H₅⁴⁺ as a trigonal bipyramid: a lower bound from the local energy, built term by term

An electron moves around these fixed nuclei, with positions (x, y, z) in bohr:
  1: charge 1 at (1.62, 0, 0)
  2: charge 1 at (−0.81, 1.4, 0)
  3: charge 1 at (−0.81, −1.4, 0)
  4: charge 1 at (0, 0, 2.3)
  5: charge 1 at (0, 0, −2.3)
E is the ground-state energy. In atomic units, without the constant repulsion between the nuclei, H = −∇²/2 + V, where V is the sum over the nuclei of −(charge)/(distance from the nucleus). Write Δ for ∇².
A variational calculation with many Gaussians gives E ≈ −2.2044 (computed). The task is to prove a lower bound without a basis set.

Terms that are alike share a coefficient, and are written as sums:
  Σ is over all the nuclei
  Σ_A is over nuclei 1, 2 and 3
  Σ_B is over nuclei 4 and 5
  Σ_K is over the pairs (1, 2), (1, 3) and (2, 3), 2.8 apart
  Σ_L is over the pairs (1, 4), (1, 5), (2, 4), (2, 5), (3, 4) and (3, 5), 2.8 apart
  Σ_T is over the triple (1, 2, 3)
  Σ_U is over the triples (1, 2, 4), (1, 2, 5), (1, 3, 4), (1, 3, 5), (2, 3, 4) and (2, 3, 5)
Inside a sum, a, b and d are the electron's distances from the first, second and third nucleus. So |∇a| = 1 and Δa = 2/a, and c = ∇a·∇b is the cosine of the angle between the directions to the two nuclei. Also r² = x² + y² + z².

The local energy of φ = exp(−S) is
  W = Hφ/φ = V + ΔS/2 − |∇S|²/2.
For any state ψ, integration by parts gives ⟨ψ|H − W|ψ⟩ = ∫|∇ψ − ψ∇φ/φ|²/2 ≥ 0, so E ≥ inf W (Barta's inequality). Here S must be finite inside the region. It may have cusps, but no kink across a surface, which would add a delta function to W. W is concave in the coefficients of S, so optimizing them is a convex problem with one constraint for each configuration, and only a few constraints are active. Adding a multiple of f to S changes W at the rate Δf/2 − ∇S·∇f. It can raise the best bound by at most its coefficient times the sum of these rates, weighted by the active constraints' Lagrange multipliers. Limits are for ε → 0⁺. Where W diverges, the constraint is that its leading coefficient is not negative, and the rates are those of that coefficient. The rates use the printed coefficients. Multipliers and optimized values are only computed. The multipliers add up to 1, apart from those where W diverges, and negligible ones are left out. “Proved” means that W ≥ the bound was verified for all configurations by interval arithmetic on boxes, with 1/r as a coordinate far away, and with each pole bounded through its coefficient. Proved bounds are rounded down, and the gaps and their percentages come from the bounds and E as printed.

Start with S = α Σ_A(a) + β Σ_B(a), a product of orbitals on all the nuclei. W's poles at the nuclei must not be negative, so α ≥ 1 and β ≥ 1. But far away all the ∇a are parallel, so |∇S|² tends to at least 25, and the best bound is only −25/2. S needs each cusp only near its own nucleus.

Each new term comes from a scan of simple ones, with additive constants sized from the variational calculation. Every candidate in turn is added, with all the coefficients roughly optimized, and one is picked by how close its bound comes to the computed E, with a penalty for a long formula. The other candidates shown are sampled afterwards, favouring those that gain, but leaving out any that beat it or nearly tie. Pairs of the candidates shown are tried too, though some may be skipped. A pair is kept only if it looks clearly better than those tried that include the term picked and have no tiny coefficient. The search also tries dropping a term that it added earlier, or changing any additive constant in it. These tries are reported only when they are adopted.

Round 1. About 120 candidates are tried for a term γf, including these:
  f = Σ_K(ln(a + b)), Δf = Σ_K(2/(a(a + b)) + 2/(b(a + b)) − 2(1 + c)/(a + b)²).
  f = ln(5 + r²), Δf = 6/(5 + r²) − 4r²/(5 + r²)².
  f = ln(Σ(exp(−0.8a))), for which, with m for the sum, ∇m = Σ((−0.8 exp(−0.8a))∇a), Δm = Σ((0.64 − 1.6/a) exp(−0.8a)) and Δf = Δm/m − |∇m|²/m².
  f = (x³ − 3xy²)/(5 + r²)³, Δf = −54x³/(5 + r²)⁴ + 162xy²/(5 + r²)⁴ + 48r²x³/(5 + r²)⁵ − 144r²xy²/(5 + r²)⁵.
  f = ln(Σ(exp(−2a))), for which, with m for the sum, ∇m = Σ((−2 exp(−2a))∇a), Δm = Σ((4 − 4/a) exp(−2a)) and Δf = Δm/m − |∇m|²/m².
  f = 1/(5 + r²), Δf = 8r²/(5 + r²)³ − 6/(5 + r²)².
With all the coefficients optimized again:
  f | best γ | bound
  Σ_K(ln(a + b)) | 4.3 | −6.28
  ln(5 + r²) | no gain (meaning under about 1% of what is left to gain)
  ln(Σ(exp(−0.8a))) | −1.8 | −2.29
  (x³ − 3xy²)/(5 + r²)³ | no gain
  ln(Σ(exp(−2a))) | −0.40 | −2.49
  1/(5 + r²) | no gain
Keep ln(Σ(exp(−0.8a))), so that S = α Σ_A(a) + β Σ_B(a) + γ ln(Σ(exp(−0.8a))).
With γ = −1.73, β = −0.02 and α = 0.12, E ≥ −2.29 is proved, which leaves a gap of 0.086 to the computed E.

Round 2. About 110 candidates are tried for a term δf, including these:
  f = Σ_L((a − b)²), Δf = Σ_L(12 − 4a/b − 4b/a − 4c).
  f = Σ_T(abd/(a + b + d)³).
  f = Σ_L(b/(5 + a)), Δf = Σ_L(2/(b(5 + a)) − 2b/(a(5 + a)²) − 2c/(5 + a)² + 2b/(5 + a)³).
  f = Σ_U(abd/(a + b + d)³).
  f = ln(Σ(1/(3 + a²))), for which, with m for the sum, ∇m = Σ((−2a/(3 + a²)²)∇a), Δm = Σ(8a²/(3 + a²)³ − 6/(3 + a²)²) and Δf = Δm/m − |∇m|²/m².
  f = ln(Σ(1/(10 + a²))), for which, with m for the sum, ∇m = Σ((−2a/(10 + a²)²)∇a), Δm = Σ(8a²/(10 + a²)³ − 6/(10 + a²)²) and Δf = Δm/m − |∇m|²/m².
  f = 1/(5 + r²).
With all the coefficients optimized again:
  f | best δ | bound
  Σ_L((a − b)²) | 0.011 | −2.273
  Σ_T(abd/(a + b + d)³) | −3.5 | −2.246
  Σ_L(b/(5 + a)) | 0.80 | −2.271
  Σ_U(abd/(a + b + d)³) | −0.92 | −2.252
  ln(Σ(1/(3 + a²))) | −0.23 | −2.285
  ln(Σ(1/(10 + a²))) | −1.5 | −2.283
  1/(5 + r²) | −0.88 | −2.265
Some of their pairs, including the one that looked best, as δf + ηg:
  f | g | best δ, η | bound
  Σ_T(abd/(a + b + d)³) | ln(Σ(1/(3 + a²))) | −5.5, 0.29 | −2.242
  Σ_U(abd/(a + b + d)³) | ln(Σ(1/(3 + a²))) | −1.7, 0.40 | −2.229
  Σ_L((a − b)²) | Σ_T(abd/(a + b + d)³) | 0.0036, −2.7 | −2.245
  Σ_T(abd/(a + b + d)³) | Σ_U(abd/(a + b + d)³) | −2.4, −0.28 | −2.245
Keep Σ_U(abd/(a + b + d)³) and ln(Σ(1/(3 + a²))), so that S = α Σ_A(a) + β Σ_B(a) + γ ln(Σ(exp(−0.8a))) + δ Σ_U(abd/(a + b + d)³) + η ln(Σ(1/(3 + a²))).
With η = 0.4, δ = −1.7, γ = −2.13, β = −0.04 and α = 0.107, E ≥ −2.23 is proved, which leaves a gap of 0.026.
At the optimum, the active constraints are:
  (1) (−0.94, 1.27, 0.75), 0.77 from nucleus 2: multiplier 0.52
  (2) (−1.2, 0, 0.7), 1.6 from nuclei 2 and 3: multiplier 0.48
  (3) (ε − 0.81, 1.4, 0), on nucleus 2: εW → α − 0.562γ + 0.178δ − 1 (to three digits), multiplier 0.088
  (4) (ε, 0, 2.3), on nucleus 4: εW → β − 0.596γ + 0.133δ − 1 (to three digits), multiplier 0.027

Round 3. About 100 candidates are tried for a term ζf, including these:
  f = ln(Σ(1/(3 + a))), for which, with m for the sum, ∇m = Σ((−1/(3 + a)²)∇a), Δm = Σ(2/(3 + a)³ − 2/(a(3 + a)²)) and Δf = Δm/m − |∇m|²/m².
  f = Σ_K(ln(a + b)).
  f = Σ_L((a − b)⁴), Δf = Σ_L(8(a − b)³/a − 8(a − b)³/b + 24(1 − c)(a − b)²).
  f = ln(0.5 Σ_A(exp(−0.8a)) + Σ_B(exp(−0.8a))).
With all the coefficients optimized again:
  f | rates at (1), (2), (3), (4) | weighted sum | best ζ | bound
  ln(Σ(1/(3 + a))) | 0.019, 0.013, −0.11, −0.11 | 0.0035 | 0.74 | −2.2276
  Σ_K(ln(a + b)) | −0.32, −0.080, 0.71, 0 | −0.14 | −0.047 | −2.2264
  Σ_L((a − b)⁴) | −26, 20, −180, −270 | −27 | −0.00018 | −2.2275
  ln(0.5 Σ_A(exp(−0.8a)) + Σ_B(exp(−0.8a))) | 0.042, 0.12, −0.49, −0.68 | 0.018 | 0.55 | −2.2229
Keep ln(0.5 Σ_A(exp(−0.8a)) + Σ_B(exp(−0.8a))), so that S = α Σ_A(a) + β Σ_B(a) + γ ln(Σ(exp(−0.8a))) + δ Σ_U(abd/(a + b + d)³) + η ln(Σ(1/(3 + a²))) + ζ ln(0.5 Σ_A(exp(−0.8a)) + Σ_B(exp(−0.8a))).
With ζ = 0.6, η = 0.55, δ = −1.8, γ = −2.74, β = 0.044 and α = 0.078, E ≥ −2.2235 is proved, which leaves a gap of 0.019.
At the optimum, the active constraints are:
  (1) (−1, 0, 1), 1.6 from nucleus 4: multiplier 0.693
  (2) (−1.2, 2, 0), 0.72 from nucleus 2: multiplier 0.19
  (3) (−0.65, 1.11, 0), 0.33 from nucleus 2: multiplier 0.1
  (4) (−0.6, 1.1, 0.9), 0.97 from nucleus 2: multiplier 0.01
  (5) (0, 0, 2.9), 0.60 from nucleus 4: multiplier 0.007

Round 4. About 100 candidates are tried for a term κf, including these:
  f = Σ_K((a − b)²/(a + b)²), Δf = Σ_K(4(a − b)/(a(a + b)²) − 4(a − b)/(b(a + b)²) + 4(1 − c)/(a + b)² − 4(a − b)²/(a(a + b)³) − 4(a − b)²/(b(a + b)³) + 12(1 + c)(a − b)²/(a + b)⁴).
  f = Σ_U(ln(a + b + d)).
  f = ln(Σ(1/(10 + a²))).
  f = √(2 + r²), Δf = 3/√(2 + r²) − r²/((2 + r²)√(2 + r²)).
  f = √(0.5 + r²), Δf = 3/√(0.5 + r²) − r²/((0.5 + r²)√(0.5 + r²)).
  f = Σ_K(1/(a² + b²)), Δf = Σ_K(−12/(a² + b²)² + 8a²/(a² + b²)³ + 8b²/(a² + b²)³ + 16abc/(a² + b²)³).
  f = z²/√(0.5 + r²), Δf = −7z²/((0.5 + r²)√(0.5 + r²)) + 3r²z²/((0.5 + r²)²√(0.5 + r²)) + 2/√(0.5 + r²).
The rates are left out, because not all their weighted sums are reliable.
With all the coefficients optimized again:
  f | best κ | bound
  Σ_K((a − b)²/(a + b)²) | −0.033 | −2.2199
  Σ_U(ln(a + b + d)) | −0.028 | −2.2218
  ln(Σ(1/(10 + a²))) | −0.88 | −2.2187
  √(2 + r²) | −0.10 | −2.2204
  √(0.5 + r²) | −0.022 | −2.2209
  Σ_K(1/(a² + b²)) | 0.071 | −2.2201
  z²/√(0.5 + r²) | −0.020 | −2.2216
Keep ln(Σ(1/(10 + a²))), so that S = α Σ_A(a) + β Σ_B(a) + γ ln(Σ(exp(−0.8a))) + δ Σ_U(abd/(a + b + d)³) + η ln(Σ(1/(3 + a²))) + ζ ln(0.5 Σ_A(exp(−0.8a)) + Σ_B(exp(−0.8a))) + κ ln(Σ(1/(10 + a²))).
With κ = −0.9, ζ = 0.7, η = 0.57, δ = −1.59, γ = −2.85, β = 0.012 and α = 0.0246, E ≥ −2.2192 is proved, which leaves a gap of 0.015.
At the optimum, the active constraints are:
  (1) (−0.99, 0, 0.97), 1.7 from nuclei 2, 3 and 4: multiplier 0.43
  (2) (−1.2, 2, 0), 0.72 from nucleus 2: multiplier 0.22
  (3) (0, 0, 1.1), 1.2 from nucleus 4: multiplier 0.19
  (4) (−0.6, 1.03, 0), 0.43 from nucleus 2: multiplier 0.11
  (5) (−3.2, 0, 0.3), 2.8 from nuclei 2 and 3: multiplier 0.05
  (6) (ε − 0.81, 1.4, 0), on nucleus 2: εW → α − 0.562γ + 0.178δ − 0.489ζ − 1 (to three digits), multiplier 0.065

Round 5. About 80 candidates are tried for a term νf, including these:
  f = z²/(5 + r²)², Δf = 2/(5 + r²)² − 28z²/(5 + r²)³ + 24r²z²/(5 + r²)⁴.
  f = Σ_K(ln(a + b)).
  f = Σ_T(abd/(a + b + d)²).
  f = z²/(2 + r²), Δf = 2/(2 + r²) − 14z²/(2 + r²)² + 8r²z²/(2 + r²)³.
With all the coefficients optimized again:
  f | rates at (1), (2), (3), (4), (5), (6) | weighted sum | best ν | bound
  z²/(5 + r²)² | −0.016, 0.0092, −0.044, 0.024, 0.0043, 0 | −0.010 | −0.31 | −2.2163
  Σ_K(ln(a + b)) | −0.0837, −1.24, 0.322, 2.05, −1.09, 0.714 | −0.030 | no gain
  Σ_T(abd/(a + b + d)²) | −0.030, −0.073, −0.021, 0.27, −0.13, 0.25 | 0.0065 | 0.23 | −2.2173
  z²/(2 + r²) | −0.15, 0.13, −0.47, 0.29, 0.078, 0 | −0.089 | −0.026 | −2.2171
Keep z²/(5 + r²)², so that S = α Σ_A(a) + β Σ_B(a) + γ ln(Σ(exp(−0.8a))) + δ Σ_U(abd/(a + b + d)³) + η ln(Σ(1/(3 + a²))) + ζ ln(0.5 Σ_A(exp(−0.8a)) + Σ_B(exp(−0.8a))) + κ ln(Σ(1/(10 + a²))) + νz²/(5 + r²)².
With ν = −0.3, κ = −0.9, ζ = 0.74, η = 0.56, δ = −1.6, γ = −2.873, β = 0.0006 and α = 0.033, E ≥ −2.2166 is proved, which leaves a gap of 0.012.

So far, S = 0.033 Σ_A(a) + 0.0006 Σ_B(a) − 2.873 ln(Σ(exp(−0.8a))) − 1.6 Σ_U(abd/(a + b + d)³) + 0.56 ln(Σ(1/(3 + a²))) + 0.74 ln(0.5 Σ_A(exp(−0.8a)) + Σ_B(exp(−0.8a))) − 0.9 ln(Σ(1/(10 + a²))) − 0.3z²/(5 + r²)²
gives E ≥ −2.2166. The gap is 0.55% of the binding energy, −E.

The search went further. Those steps are left out, as each gained little or was not proved, but they did lead to a better bound. The best one proved is E ≥ −2.2159, which leaves a gap of 0.012, and comes from
  S = 0.0032 Σ_A(a) + 0.009 Σ_B(a) − 3.093 ln(Σ(exp(−0.8a))) − 1.31 Σ_U(abd/(a + b + d)³) + 0.54 ln(Σ(1/(3 + a²))) + ln(0.5 Σ_A(exp(−0.8a)) + Σ_B(exp(−0.8a))) − 1.2 ln(Σ(1/(10 + a²))) − 0.4z²/(5 + r²)² + 0.02 Σ_K(ln(5 + (a − b)²)).